Quantum Max Cut on a graph with 10 vertices and 17 edges

On 10 qubits, hᵢⱼ = (1 − SWAPᵢⱼ)/2 projects on a singlet. Bound the top eigenvalue λ of Σ hᵢⱼ over the 17 edges 1–2, 1–9, 2–3, 2–7, 2–10, 3–4, 3–8, 4–5, 4–10, 5–6, 5–9, 6–7, 6–9, 7–8, 8–9, 8–10, 9–10.

Bounds are rounded outwards (lower ones down, upper ones up). Percentages come from the printed bounds, and the share of λ that the matching achieves is rounded down.

Any state's score bounds λ from below. A maximum cut, {1,3,5,7,10} | {2,4,6,8,9}, misses 6–9, 8–9, and scores 15/2 as a product state. Singlets on the matching 1–9, 2–7, 3–8, 4–10, 5–6 leave 1/4 on the other edges, and score 5 + 12/4 = 8.

From above, a star of d edges has Σh ≤ (d+1)/2, so the positive parts of 2⟨h⟩ − 1 form a fractional matching. Its dual, yᵢ + yⱼ ≥ 1 with y = 1 on {2,4,6,8,9} (0 elsewhere), gives λ ≤ (17 + 5)/2 = 11.

Squares of Hermitian operators are nonnegative, and expand by h² = h and {hᵢⱼ, hᵢₖ} = (hᵢⱼ + hᵢₖ − hⱼₖ)/2.
  (4 − 2h₁,₂ − 3h₁,₉)² = 16 − 9h₁,₂ − 12h₁,₉ − 3h₂,₉, weight 6
  (7 − 3(h₁,₂ + h₂,₃ + h₂,₁₀) − 2h₂,₇)² = 49 − 21(h₁,₂ + h₂,₃ + h₂,₁₀) − 15h₂,₇ − 4.5(h₁,₃ + h₁,₁₀ + h₃,₁₀) − 3(h₁,₇ + h₃,₇ + h₇,₁₀), weight 10
  (5 − 2(h₂,₃ + h₃,₄) − 3h₃,₈)² = 25 − 11(h₂,₃ + h₃,₄) − 15h₃,₈ − 2h₂,₄ − 3(h₂,₈ + h₄,₈), weight 5
  (2 − (h₃,₄ + h₄,₅ + h₄,₁₀))² = 4 − 2(h₃,₄ + h₄,₅ + h₄,₁₀) − 0.5(h₃,₅ + h₃,₁₀ + h₅,₁₀), weight 108
  (2 − (h₄,₅ + h₅,₆ + h₅,₉))² = 4 − 2(h₄,₅ + h₅,₆ + h₅,₉) − 0.5(h₄,₆ + h₄,₉ + h₆,₉), weight 23
  (5 − 3(h₅,₆ + h₆,₇) − 2h₆,₉)² = 25 − 13.5(h₅,₆ + h₆,₇) − 10h₆,₉ − 4.5h₅,₇ − 3(h₅,₉ + h₇,₉), weight 5
  (6 − 2h₂,₇ − 4h₆,₇ − 3h₇,₈)² = 36 − 13h₂,₇ − 22h₆,₇ − 18h₇,₈ − 4h₂,₆ − 3h₂,₈ − 6h₆,₈, weight 9
  (7 − 4h₃,₈ − 2(h₇,₈ + h₈,₉) − 3h₈,₁₀)² = 49 − 26h₃,₈ − 15(h₇,₈ + h₈,₉) − 21h₈,₁₀ − 4(h₃,₇ + h₃,₉) − 6h₃,₁₀ − 2h₇,₉ − 3(h₇,₁₀ + h₉,₁₀), weight 7
  (7 − 4h₁,₉ − (h₅,₉ + h₆,₉) − 2h₈,₉ − 3h₉,₁₀)² = 49 − 26h₁,₉ − 8(h₅,₉ + h₆,₉) − 15h₈,₉ − 21h₉,₁₀ − 2(h₁,₅ + h₁,₆) − 4h₁,₈ − 6h₁,₁₀ − 0.5h₅,₆ − (h₅,₈ + h₆,₈) − 1.5(h₅,₁₀ + h₆,₁₀) − 3h₈,₁₀, weight 7
  (5 − 2(h₂,₁₀ + h₄,₁₀ + h₈,₁₀ + h₉,₁₀))² = 25 − 10(h₂,₁₀ + h₄,₁₀ + h₈,₁₀ + h₉,₁₀) − 2(h₂,₄ + h₂,₈ + h₂,₉ + h₄,₈ + h₄,₉ + h₈,₉), weight 5
  (3 − 2(h₅,₆ + h₅,₉ + h₆,₉))² = 9 − 6(h₅,₆ + h₅,₉ + h₆,₉), weight 25
  (3 − 2(h₈,₉ + h₈,₁₀ + h₉,₁₀))² = 9 − 6(h₈,₉ + h₈,₁₀ + h₉,₁₀), weight 8
The weighted sum is ≥ 0, with constant 6×16 + 10×49 + 5×25 + 108×4 + 23×4 + 5×25 + 9×36 + 7×49 + 7×49 + 5×25 + 25×9 + 8×9 = 2792. Dropping non-edges, each coefficient of −h should reach 267:
  1–2: 6×9 + 10×21 = 264, short by 3
  1–9: 6×12 + 7×26 = 254, short by 13
  2–3: 10×21 + 5×11 = 265, short by 2
  2–7: 10×15 + 9×13 = 267
  2–10: 10×21 + 5×10 = 260, short by 7
  3–4: 5×11 + 108×2 = 271
  3–8: 5×15 + 7×26 = 257, short by 10
  4–5: 108×2 + 23×2 = 262, short by 5
  4–10: 108×2 + 5×10 = 266, short by 1
  5–6: 23×2 + 5×13.5 + 7×0.5 + 25×6 = 267
  5–9: 23×2 + 5×3 + 7×8 + 25×6 = 267
  6–7: 5×13.5 + 9×22 = 265.5, short by 1.5
  6–9: 23×0.5 + 5×10 + 7×8 + 25×6 = 267.5
  7–8: 9×18 + 7×15 = 267
  8–9: 2×7×15 + 5×2 + 8×6 = 268
  8–10: 7×21 + 7×3 + 5×10 + 8×6 = 266, short by 1
  9–10: 7×3 + 7×21 + 5×10 + 8×6 = 266, short by 1
Since h ≤ 1, λ ≤ (2792 + 44.5)/267 < 10.6236.

Diagonalization certifies 9.78099 ≤ λ ≤ 9.78100. Measured from the lower end, the stars are 12% off and these squares 8.6%. At level k of a hierarchy, a semidefinite program finds the best sum of squares of degree-k polynomials in Paulis or swaps:
  Pauli level 1 (45 moments): λ ≤ 14.2655, 46% off
  swap level 1 (675 moments, 0.2 s): λ ≤ 9.9252, 1.5% off
  Pauli level 2 (675 moments, 0.5 s): λ ≤ 9.8161, 0.36% off
  swap level 1 plus products of two edges (2907 moments, 14 s): λ ≤ 9.78100, <0.001% off

Uncertified ⟨h⟩ at swap level 1 (in brackets, the top eigenstate): 0.60 (0.56) on 1–2, 0.80 (0.85) on 1–9, 0.58 (0.59) on 2–3, 0.55 (0.55) on 2–7, 0.63 (0.63) on 2–10, 0.64 (0.64) on 3–4, 0.71 (0.70) on 3–8, 0.66 (0.65) on 4–5, 0.64 (0.63) on 4–10, 0.66 (0.70) on 5–6, 0.50 (0.48) on 5–9, 0.73 (0.71) on 6–7, 0.27 (0.16) on 6–9, 0.63 (0.64) on 7–8, 0.23 (0.17) on 8–9, 0.58 (0.59) on 8–10, 0.51 (0.52) on 9–10. The relaxation puts 12.033 on the 36 pairs within {2…10}, where a total spin ≥ 1/2 allows (9 − 1)(9 + 3)/8 = 12. That constraint alone gives 9.9201, closing 4% of the gap.

Total spin 5 scores 0. For each lower total spin S, the top eigenvalue, and its bound from swap level 1 with ⟨hS²⟩ = S(S+1)⟨h⟩ imposed:
  S = 4, irrep [9,1], dimension 10 − 1 = 9: x/2 ≈ 3.301, where x³ − 12x² + 42x − 42 = 0; bound 3.311
  S = 3, irrep [8,2], dimension 45 − 10 = 35: 6.026; bound 6.158
  S = 2, irrep [7,3], dimension 120 − 45 = 75: 7.989; bound 8.227
  S = 1, irrep [6,4], dimension 210 − 120 = 90: 9.295; bound 9.496
  S = 0, irrep [5,5], dimension 252 − 210 = 42: 9.781; bound 9.884
Only S = 0 has a bound reaching λ.

By the printed squares alone, the matching achieves 8/10.6236 ≥ 75.3% of λ.